Exactly solvable pieces for the spin-1/2 Heisenberg model on the triangle-decorated quartz net, J = (1, 1/2)

Spins 1/2 sit on the infinite quartz net with an extra site joined to both ends of every bond. Its 3D cell has nine sites (A1 to A3, B1 to B6), and A2(0,−1,0) is A2 shifted by (0,−1,0) cells. Each cell's 18 bonds form two symmetry classes:
class 1, J₁ = 1: A1–A2, A1–A2(0,−1,0), A1–A3, A1–A3(−1,−1,0), A2–A3(0,0,1), A2–A3(−1,0,1) (original bonds, making a connected net)
class 2, J₂ = 1/2: A1–B1, A1–B2, A1–B3, A1–B4, A2–B2, A2–B4(0,1,0), A2–B5, A2–B6, A3–B1(1,1,0), A3–B3, A3–B5(0,0,−1), A3–B6(1,0,−1) (making a connected net)
H = Σ J Sᵢ·Sⱼ counts each bond once, with ħ = 1. Bound the ground-state energy per site, e.

Decimal bounds are rounded outwards (lower ones down, upper ones up). Gaps and percentages come from the printed numbers.

Let cₖ be the mean of ⟨S·S⟩ over class k. The classes have 2/3 and 4/3 bonds per site, so e = (2/3)c₁ + (2/3)c₂. An operator inequality on a small piece, averaged over its symmetry copies, constrains c₁ and c₂ in any state. Minimizing e under such constraints gives a lower bound. A piece's sites are numbered as listed, and a sum of spins shares its letter with its quantum number.

Single bonds allow −3/4 ≤ c₁, c₂ ≤ 1/4, so e ≥ −1, with the optimum c = (−3/4, −3/4).

Stars.
(a) On the eight-arm star {A1, A2, A3, B1, B2, B3, B4, A2(0,−1,0), A3(−1,−1,0)}, K = S₂+…+S₉ and T = S₁+K give S₁·K = (1/2)T(T+1) − (1/2)K(K+1) − 3/8, with minimum −5/2 at (K, T) = (4, 7/2) (next −2 at (3, 5/2), then −3/2 at (2, 3/2)). Its bonds 1–2, 1–3, 1–8, 1–9 (class 1) and 1–4, 1–5, 1–6, 1–7 (class 2) give 4c₁ + 4c₂ ≥ −5/2, which the last optimum's −6 violates.
By (a), e = (1/6)(4c₁ + 4c₂) ≥ −5/12, now at c = (−1/4, −3/8).

Simplices.
(b) On the triangle {A1, A2, B2}, T = S₁+S₂+S₃ gives S₁·S₂ + S₁·S₃ + S₂·S₃ = (1/2)T(T+1) − 9/8, with minimum −3/4 at T = 1/2 (next 3/4 at 3/2). Its bonds 1–2 (class 1) and 1–3, 2–3 (class 2) give c₁ + 2c₂ ≥ −3/4, which the last optimum's −1 violates.
The new optimum also rests on a piece of an earlier kind.
(c) On the four-arm star {A1, A2, A3, A2(0,−1,0), A3(−1,−1,0)}, K = S₂+S₃+S₄+S₅ and T = S₁+K give S₁·K = (1/2)T(T+1) − (1/2)K(K+1) − 3/8, with minimum −3/2 at (K, T) = (2, 3/2) (next −1 at (1, 1/2), then 0 at (0, 1/2)). Its four bonds of class 1 give 4c₁ ≥ −3/2, which the last optimum's −1 satisfies.
By (c) and (b), e = (1/12)(4c₁) + (1/3)(c₁ + 2c₂) ≥ −1/8 − 1/4 = −3/8, now at c = (−3/8, −3/16).

Pieces with weighted inner bonds.
(d) On the four-triangle windmill {A1, A2, B2, A3, B3, B1, A3(−1,−1,0), B4, A2(0,−1,0)}, K = S₂+S₃, L = S₄+S₅, M = S₆+S₇, N = S₈+S₉, P = K+L+M+N and T = S₁+P give 2S₁·P + S₈·S₉ + S₆·S₇ + S₄·S₅ + S₂·S₃ = T(T+1) − P(P+1) + (1/2)N(N+1) + (1/2)M(M+1) + (1/2)L(L+1) + (1/2)K(K+1) − 15/4, with minimum −4 at (K, L, M, N, P, T) = (0, 0, 0, 1, 1, 1/2), (0, 0, 1, 1, 2, 3/2), (0, 1, 1, 1, 3, 5/2) and (1, 1, 1, 1, 4, 7/2) (next −3), up to swapping like groups of sites. Its four class-1 and eight class-2 bonds, counted with their weights, give 8c₁ + 12c₂ ≥ −4, which the last optimum's −21/4 violates.
By (c) and (d), e = (1/18)(4c₁) + (1/18)(8c₁ + 12c₂) ≥ −1/12 − 2/9 = −11/36, now at c = (−3/8, −1/12).

Trial states give upper bounds.
Point the spins in a plane, with A1 at 0°, A2 at 150°, A3 at 150°, B1 at 255°, B2 at 255°, B3 at 255°, B4 at 255°, B5 at 45°, B6 at 45°, and turn them by 0°, 0° and 150° per cell along the three axes. Then c₁ = (1/4)cos 150° and c₂ = (1/4)cos 105°, so e ≤ −0.1874.
Put A2 and A3 down and A1, B1, B2, B3, B4, B5 and B6 up, reversing with each step along the third axis. Then 6 of 6 and 6 of 12 bonds are antiparallel, so c = (−1/4, 0) and e ≤ −1/6 < −0.1666.
On each antiparallel bond, with i up and j down, now apply exp(−2iθ SˣᵢSʸⱼ), and write s = sin θ, u = cos θ. These gates commute, and a partner of spin S shortens a site's mean spin by u^(2S). Summing 2S over a site's partners gives m = 4 (A1), 8 (A2), 6 (A3) and 1 (B1, B2, B3, B4, B5, B6). With g = uᵐ⁻¹, a gated bond's ⟨S·S⟩ is multiplied by gᵢgⱼ + s(gᵢ + gⱼ), and any other's by u^(2S) for each partner that its ends don't share:
  c₁ = −(1/12)u⁸ − (1/12)u¹⁰ − (1/12)u¹² − (1/6)su³ − (1/6)su⁵ − (1/6)su⁷
  c₂ = (1/12)u³ − (1/12)u⁷ − (1/8)s − (1/24)su⁵ − (1/12)su⁷
At s = 0.23, c ≈ (−0.29119, −0.04505) and e ≤ −0.2241.
Or isolate the two-arm stars {A1, B1, B2}, {A2, B5, B4(0,1,0)} and {A3, B3, B6(1,0,−1)}, repeated in every cell. Rotation-averaged ground states make all other bonds vanish. On {A1, B1, B2}, K = S₂+S₃ and T = S₁+K give (1/2)S₁·K = (1/4)T(T+1) − (1/4)K(K+1) − 3/16, with minimum −1/2 at (K, T) = (1, 1/2). So e ≤ (−3 × 1/2)/9 = −1/6 < −0.1666.

Each row keeps the pieces above it, except in the last column. Gaps run from the exact fractions above to the −0.2241 of the gated state, relative to its magnitude.
pieces added | inequalities kept for these pieces (the strongest for each left side) | e ≥ | gap | e ≥ from these and single bonds
single bonds | 4 | −1.0000 | 346% | −1.0000
stars | 7 | −0.4167 | 86% | −0.4167
simplices | 1 | −0.3750 | 67% | −0.5000
pieces with weighted inner bonds | 14 | −0.3056 | 36% | −0.3195
The last column also rests on:
  6c₁ + 3c₂ ≥ −11/4, from weights 2 (1–2, 1–3, 1–4, 1–5) and 1 (4–5) on the 5-site piece {A1, A2, A3, B1, A3(−1,−1,0)}
  for simplices, e = (1/3)c₁ + (1/3)(c₁ + 2c₂) ≥ −1/4 − 1/4 = −1/2
  for pieces with weighted inner bonds, e = (1/18)(6c₁ + 3c₂) + (1/24)(8c₁ + 12c₂) ≥ −11/72 − 1/6 = −23/72
Of the inequalities kept in all rows together, 17 aren't printed above, as no bound in the table needs them.

So −0.3056 ≤ e ≤ −0.2241. The gated state leaves slack 0.3352 in (c) and 1.1299 in (d). Multiplied by 1/18 and 1/18, that is 23% and 77% of the gap of 0.0815. With e ≤ −0.2241, single bonds and the lettered inequalities force −0.375 ≤ c₁ ≤ −0.008; −0.328 ≤ c₂ ≤ 0.039.

Varying J₂ alone also uses:
  4c₂ ≥ −3/2, from equal weights on the four-arm star {A1, B1, B2, B3, B4}
The bound is then a broken line:
J₂ | optimal c | e ≥
0 to 3/4 | (−3/8, −1/12) | −1/4 − (1/9)J₂
3/4 to 2 | (1/16, −3/8) | 1/24 − (1/2)J₂